Ising model on the two-layer bcc(110) film, with J₁, J₁′, W and h

The infinite two-layer bcc(110) film consists of the integer points (x, y, z) with z = 0 or 1 and x + y + z even, with metric R² = x² + 2y² + 2z². Each site has a spin σ = ±1, and H = Σ J σᵢσⱼ + Σ W σᵢσⱼσₖ − Σ h σᵢ, counting each pair once, with couplings labelled by symmetry class. W acts on every image of the triangle (0,0,0), (2,0,0), (1,1,0) (2 per site).

class | R² | example | pairs per site
1 | 3 | (0,0,0) to (1,1,0), Δz = 0 | 2
1′ | 3 | (0,0,0) to (1,0,1), Δz = ±1 | 1

Bound the ground-state energy per site, E₀, for (J₁, J₁′, W, h) = (3, 1, −1, 1), (2, 2, 1, 11) and (3, −2, 1, 15).

With spatial averages M = ⟨σ⟩, C = ⟨σᵢσⱼ⟩ and T = ⟨σᵢσⱼσₖ⟩, the energy per site is E = 2J₁C₁ + J₁′C₁′ + 2WT − hM. An inequality that holds in every state of a small cluster can be averaged over all the cluster's symmetry images. That makes it a linear constraint on these moments in any configuration, periodic or not. Below, a, b, c, … are the values on a cluster's sites, in order, and brackets give the classes of their pairs. Each step adds a constraint that the last optimum violates, and minimizes E again. The steps were picked from a wider search, with the final certificate known.

For (3, 1, −1, 1), E = −M + 6C₁ + C₁′ − 2T. Term by term, E ≥ −10 at the moments (M, C₁, C₁′, T) = (1, −1, −1, 1).
On the pair a (0,0,0), b (1,1,0) [in class 1], L₁ = ⟨(1−a)(1−b)⟩ = 1 − 2M + C₁ ≥ 0. It was −2 at the last optimum; now linear programming gives E ≥ −9 at (0, −1, −1, 1).
On the triangle a (0,0,0), b (2,0,0), c (1,1,0), add these lines, whose means follow the arrows:
  −(a + b) → −2M
  ac + bc → 2C₁
  −2abc → −2T
Over 2³ states the least sum is −2, so L₂ = 1 − M + C₁ − T ≥ 0. It was −1; now E ≥ −8 at (−1, −1, −1, 1).
On the sites of L₁, L₃ = ⟨(1+a)(1+b)⟩ = 1 + 2M + C₁ ≥ 0. It was −2; now E ≥ −7 at (0, −1, −1, 0).
The certificate is E + 7 = 2L₂ + (1/2)L₃ + (7/2)(1 + C₁) + (1 + C₁′), in which no term is negative. From above, a search of periodic cells suggests σ = −1 only where x ≡ 0 mod 2 (4-site cell). Per cell 8 of 8 and 4 of 4 pairs are antiparallel, which matches the optimum, so E₀ = −7.
Relative to the ordering energy (a uniformly random configuration’s energy minus this one’s), 7, the gap went 43%, 29%, 14%, 0, and dropping one constraint reopens it to 29% (L₂) or 14% (L₃). For general couplings the multipliers are −2W on L₂, (−2W − h)/2 on L₃, (4J₁ + 6W + h)/2 on (1 + C₁) and J₁′ on (1 + C₁′). Varying J₁′ alone, the proof holds for J₁′ ≥ 0. Below 0 the structure is beaten by σ = −1 only where y ≡ 0 mod 2 (4-site cell), with moments (0, −1, 1, 0).

For (2, 2, 1, 11), E = −11M + 4C₁ + 2C₁′ + 2T. With L₁ to L₃, E ≥ −11 at (1, 1, −1, −1).
On (0,0,0), (1,0,1) [in class 1′], L₄ = ⟨(1−a)(1−b)⟩ = 1 − 2M + C₁′ ≥ 0. It was −2; now E ≥ −8 at (0, −1, −1, −1).
On the sites of L₂, add:
  a + b → 2M
  ac + bc → 2C₁
  2abc → 2T
Over 2³ states the least sum is −2, so L₅ = 1 + M + C₁ + T ≥ 0. It was −1; now E ≥ −23/3 at (1/3, −1/3, −1/3, −1).
The certificate is E + 23/3 = (11/3)L₁ + 2L₄ + (1/3)L₅ + (5/3)(1 + T). Take σ = −1 only where x ≡ 0 mod 3 (6-site cell). Per cell 8 of 12 and 4 of 6 pairs are antiparallel, which matches the optimum, so E₀ = −23/3.
Relative to the ordering energy, 23/3, the gap went 43%, 4.3%, 0, and dropping one constraint reopens it to 96% (L₁), 43% (L₄) or 4.3% (L₅). The simpler choice of σ = −1 only where x ≡ 0 mod 2 (4-site cell) has moments (0, −1, −1, 0), so the certificate's nonzero term is 1 + T = 1, and it lies (5/3)·1 = 5/3 above the lower bound.

For (3, −2, 1, 15), E = −15M + 6C₁ − 2C₁′ + 2T. With L₁ to L₅, E ≥ −13 at (1, 1, 1, −1).
On the sites of L₂, add:
  −(a + b) → −2M
  −(ac + bc) → −2C₁
  2abc → 2T
Over 2³ states the least sum is −2, so L₆ = 1 − M − C₁ + T ≥ 0. It was −2; now E ≥ −11 at (1/3, −1/3, 1, −1).
On the tetrahedron a (0,0,0), b (2,0,0), c (1,1,0), d (1,0,1), add:
  −c → −M
  −(ad + bd) → −2C₁′
  abc → T
Over 2⁴ states the least sum is −2, so L₇ = 2 − M − 2C₁′ + T ≥ 0. It was −4/3; now E ≥ −29/3 at (1/3, −1/3, 1/3, −1).
The certificate is E + 29/3 = (20/3)L₁ + (2/3)L₆ + L₇ + (1/3)(1 + T). Take σ = −1 only where x − z ≡ 0 mod 3 (6-site cell). Per cell 8 of 12 and 2 of 6 pairs are antiparallel, which matches the optimum, so E₀ = −29/3.
Relative to the ordering energy, 29/3, the gap went 34%, 14%, 0, and dropping one constraint reopens it to 86% (L₁), 5.5% (L₆) or 14% (L₇). As C₁ = −1/3 + (1/3)L₁ − (2/3)L₆ + (2/3)(1 + T), any configuration within ε of E₀ has −1/3 − ε ≤ C₁ ≤ −1/3 + 2ε.

The searches whose results were kept took 0.6 s.